Positive kernels for the spin-1 chain with Ising couplings (1/2)^(r − 1) and short-range XX bonds

Each site n ∈ ℤ has a spin Sₙ of length 1 (ħ = 1), and

H = Σₙ Σᵣ J(r) SᶻₙSᶻₙ₊ᵣ + Σₙ [0.5 (SˣₙSˣₙ₊₁ + SʸₙSʸₙ₊₁)],

with J(r) = (1/2)^(r − 1) for every r ≥ 1. Bound the ground-state energy per site, e, with no cut-off on the range.

Bounds are rounded outwards (lower ones down, upper ones up), and each term of a lower bound is rounded down. Gaps and percentages come from the printed numbers.

For a block of ℓ adjacent spins with total spin T, let Q(ℓ) = (Tᶻ)² ≥ 0. Summed over positions, it holds each pair at distance r < ℓ with weight 2(ℓ − r), and each (Sᶻₙ)² with weight ℓ. Since J = 1, 1/2, 1/4, 1/8, 1/16, 1/32, … is convex, the numbers a(ℓ) = [J(ℓ − 1) − 2J(ℓ) + J(ℓ + 1)]/2 are positive: a(4) = 1/32, a(5) = 1/64, a(6) = 1/128, a(7) = 1/256, …. Per site, the sum of a(ℓ)Q(ℓ) over ℓ ≥ 4 is ½G(0) (Sᶻₙ)² + Σᵣ G(r) SᶻₙSᶻₙ₊ᵣ, where G equals J for r ≥ 3 and continues inwards along a straight line, G(2) = 3/8, G(1) = 1/2 and G(0) = 5/8. G is called a positive kernel because this operator is nonnegative.

Taking that operator out of H leaves J − G = 1/2 at r = 1 and 1/8 at r = 2, the short-range terms, and the self-energy −(5/16) (Sᶻₙ)². This is the sum of the translates of

K = (1/4) (Sᶻ₁Sᶻ₂ + Sᶻ₂Sᶻ₃ + Sˣ₁Sˣ₂ + Sʸ₁Sʸ₂ + Sˣ₂Sˣ₃ + Sʸ₂Sʸ₃) + (1/8) Sᶻ₁Sᶻ₃ − (5/48) [(Sᶻ₁)² + (Sᶻ₂)² + (Sᶻ₃)²],

and so at least K's lowest level per site. The sectors of K begin at −0.9341 for total Sᶻ = 0 (7 states), −0.921 for ±1 (6), −0.380 for ±2 (3) and 0.3125 for ±3 (1). The lowest is a root of 72λ³ + 57λ² − 16λ − 6. So e ≥ −0.9341.

A matrix-product state of bond dimension 24, with blocks of over 49 spins bounded piecewise by Cauchy–Schwarz, gives e ≤ −0.851. It has ⟨Q(4)⟩ = 0.46, ⟨Q(5)⟩ = 0.60, ⟨Q(6)⟩ = 0.49, ⟨Q(7)⟩ = 0.58 and ⟨Q(12)⟩ = 0.53. Its Σ a(ℓ)⟨Q(ℓ)⟩ over 4 ≤ ℓ ≤ 49 is 0.0318, which is 38% of the gap from −0.851 down to −0.9341.

Using only blocks with ℓ ≥ 6 gives G(0), …, G(4) ≈ 0.2188, 0.1875, 0.15625, 0.1250, 0.0938, so J − G ≈ 0.8125, 0.3438, 0.1250, 0.0312. Sharing each remaining term unevenly among its copies on five spins gives

K = 0.09 Sᶻ₁Sᶻ₂ + 0.31625 Sᶻ₂Sᶻ₃ + 0.31625 Sᶻ₃Sᶻ₄ + 0.09 Sᶻ₄Sᶻ₅ + 0.08 Sᶻ₁Sᶻ₃ + 0.1838 Sᶻ₂Sᶻ₄ + 0.08 Sᶻ₃Sᶻ₅ + 0.0625 Sᶻ₁Sᶻ₄ + 0.0625 Sᶻ₂Sᶻ₅ + 0.0312 Sᶻ₁Sᶻ₅ + 0.11 (Sˣ₁Sˣ₂ + Sʸ₁Sʸ₂) + 0.14 (Sˣ₂Sˣ₃ + Sʸ₂Sʸ₃) + 0.14 (Sˣ₃Sˣ₄ + Sʸ₃Sʸ₄) + 0.11 (Sˣ₄Sˣ₅ + Sʸ₄Sʸ₅) − 0.06 (Sᶻ₁)² − 0.01 (Sᶻ₂)² + 0.0306 (Sᶻ₃)² − 0.01 (Sᶻ₄)² − 0.06 (Sᶻ₅)².

The lowest sectors of K begin at −0.87603 for total Sᶻ = 0, −0.87540 for ±1, −0.716 for ±2 and −0.482 for ±3. So e ≥ −0.8761 − 0.0002 (rounding of the couplings) = −0.8763.

Below, couplings that fit in a cluster are bounded by minimizing over density matrices with equal left and right marginals. The longer ones are each set to their least value, −J(r), or absorbed in a kernel that equals J at those distances. It is the straight line, or an optimized one that may hold any squares of weighted sums of 25 adjacent spins. A gap is the distance to −0.851 as a fraction of |e| ≈ 0.851.

spins | ΣJ beyond the cluster | bond by bond | gap | straight line | gap | optimized | gap | its time
3 | 0.50 | −1.50001 | 76% | −0.930 | 9.3% | −0.908 | 6.7% | 0.07 s
4 | 0.25 | −1.219 | 43% | −0.924 | 8.6% | −0.906 | 6.5% | 0.1 s
5 | 0.13 | −1.020 | 20% | −0.876 | 2.9% | −0.870 | 2.2% | 0.3 s

Altogether −0.870 ≤ e ≤ −0.851. The lower bound comes from the table's optimized entry for five spins, by a separate certificate that is not printed. On five spins the optimized kernel leaves a gap of 0.019, 8.9 times smaller than the 0.169 from bounding far bonds one by one. The kernels there, and the uncertified means of SᶻₙSᶻₙ₊ᵣ, are:

r | J | straight-line G | optimized G | mean with the optimized G | in the trial state
0 | – | 0.219 | 0.254 | – | –
1 | 1.0 | 0.188 | 0.238 | −0.500 | −0.523
2 | 0.50 | 0.156 | 0.200 | 0.276 | 0.289
3 | 0.25 | 0.125 | 0.154 | −0.243 | −0.213
4 | 0.13 | 0.094 | 0.106 | 0.198 | 0.159